Effective mass along ∇z from the ground state's density, in a base-centred orthorhombic lattice with space group Amm2

In the infinite continuum, H = −∇² + (∇²√ρ)/√ρ has ground state √ρ, where

ρ = 1 − 0.15 C₁ − 0.4 C₂ + 0.2 C₃
C₁ = cos x
C₂ = cos y cos z
C₃ = cos x cos y sin z

The coordinates are the phases of the reciprocal basis vectors, in which ∇² = ∂x² + 1.5∂y² + 0.5∂z². For small k along ∇z the lowest band is φ|k|². Bound φ = m/m*, which is also a mean-field condensate's superfluid fraction at this density.

Bounds are rounded outwards (lower ones down, upper ones up). Percentages come from the printed numbers.

For periodic u, the state √ρ exp(iκ(z + u)) has energy κ²J, where J = ⟨ρ|∇(z + u)|²⟩ is a mean over the cell. The best u is exact to order κ², so φ = min J/0.5. Subdividing the cell proves 0.4 ≤ ρ ≤ 1.6, so φ ≥ 0.4. By Cauchy–Schwarz, any conserved current also gives a lower bound. A uniform one gives φ ≥ 1/⟨1/ρ⟩ ≥ 0.93, and straight streamlines (Leggett) the mean of each line's harmonic mean, φ ≥ 0.95. At fixed z, ρ averages to 1, so no u(z) improves on φ ≤ 1.

Any u has a residual r = ∇·ρ∇(z + u), and correcting it would lower J by exactly ⟨r (−∇·ρ∇)⁻¹ r⟩. Replacing ρ there by its extremes puts the minimum between J − R/0.4 and J − R/1.6, where R = ⟨r (−∇²)⁻¹ r⟩. These 13 waves are needed, with −∇²f = tf:

wave | t | mean square
f₁ = cos y sin z | 2 | 1/4
f₂ = cos x cos y cos z | 3 | 1/8
f₃ = cos x | 1 | 1/2
f₄ = cos y cos z | 2 | 1/4
f₅ = sin 2z | 2 | 1/2
f₆ = cos x cos y sin z | 3 | 1/8
f₇ = cos x cos 2z | 3 | 1/4
f₈ = cos 2x cos y cos z | 6 | 1/8
f₉ = cos 2x sin 2z | 6 | 1/4
f₁₀ = cos x cos 2y | 7 | 1/4
f₁₁ = cos 2y sin 2z | 8 | 1/4
f₁₂ = cos x cos 2y cos 2z | 9 | 1/8
f₁₃ = cos 2x cos 2y sin 2z | 12 | 1/8

∇z·∇C₁ = 0, ∇z·∇C₂ = −0.5 f₁ and ∇z·∇C₃ = 0.5 f₂. So u = 0 has r = 0.2 f₁ + 0.1 f₂ and R = 0.2²×(1/4)/2 + 0.1²×(1/8)/3 ≈ 0.005417, giving 0.972 ≤ φ ≤ 0.994. Next vary u in f₁ and f₂.

−∇·(C₁∇f₁) = 2 f₆
−∇·(C₂∇f₁) = (1/4) f₅ + f₁₁
−∇·(C₃∇f₁) = −(1/4) f₇ + (3/4) f₁₀ − f₁₂
−∇·(C₁∇f₂) = f₄ + 2 f₈
−∇·(C₂∇f₂) = (1/4) f₃ + (1/2) f₇ + f₁₀ + (5/4) f₁₂
−∇·(C₃∇f₂) = (1/8) f₅ + (3/8) f₉ + (1/2) f₁₁ + (3/4) f₁₃

With coefficients c₁ and c₂, J = 0.5 − 0.1 c₁ − 0.025 c₂ + 0.5 c₁² + 0.375 c₂². Near its minimum, u = 0.1 f₁ + 0.03 f₂ has J ≈ 0.494588 and
r = 0.01 f₂ + 0.003 f₃ + 0.0045 f₄ + 0.00925 f₅ + 0.03 f₆ + 0.011 f₇ + 0.009 f₈ − 0.00225 f₉ − 0.003 f₁₀ + 0.037 f₁₁ + 0.035 f₁₂ − 0.0045 f₁₃.
Then R ≈ 0.000142 (its largest parts being 30% from f₁₁, 26% from f₆ and 15% from f₅), so 0.98846 ≤ φ ≤ 0.98900. The best u has the symmetry of ∇z·∇ρ, and all such waves up to a cutoff give:

symmetrized waves in u | J/0.5 ≤ | φ ≥ | φ ≤ | width/(1 − φ) | time
9 with t ≤ 3 | 0.98901 | 0.98867 | 0.98893 | 2.3% | 1 ms
24 with t ≤ 8 | 0.988908 | 0.988790 | 0.988879 | 0.80% | 1 ms
55 with t ≤ 15 | 0.9888592 | 0.9888544 | 0.9888580 | 0.032% | 2 ms
125 with t ≤ 28 | 0.98885701 | 0.98885692 | 0.98885699 | 0.00063% | 3 ms

So 1.01126857 ≤ m*/m ≤ 1.01126865. Second order in ρ − 1 gives 1 − 0.005417/0.5, which is provably too high, by about 2.8% of 1 − φ. Along ∇x, φ lies in [0.9867, 0.9868], so that direction is heavier. Along ∇y, φ lies in [0.9662, 0.9663], so that direction is heavier.

Changing the modulation gives:

ρ | second order | certified φ
1 − 0.075 C₁ − 0.2 C₂ + 0.1 C₃ | 0.9973 | [0.9972, 0.9973]
1 − 0.4 C₂ + 0.2 C₃ | 0.9892 | [0.9889, 0.9890]
1 − 0.15 C₁ + 0.2 C₃ | 0.9992 | [0.9991, 0.9992]
1 − 0.15 C₁ − 0.4 C₂ | 0.9900 | [0.9897, 0.9898]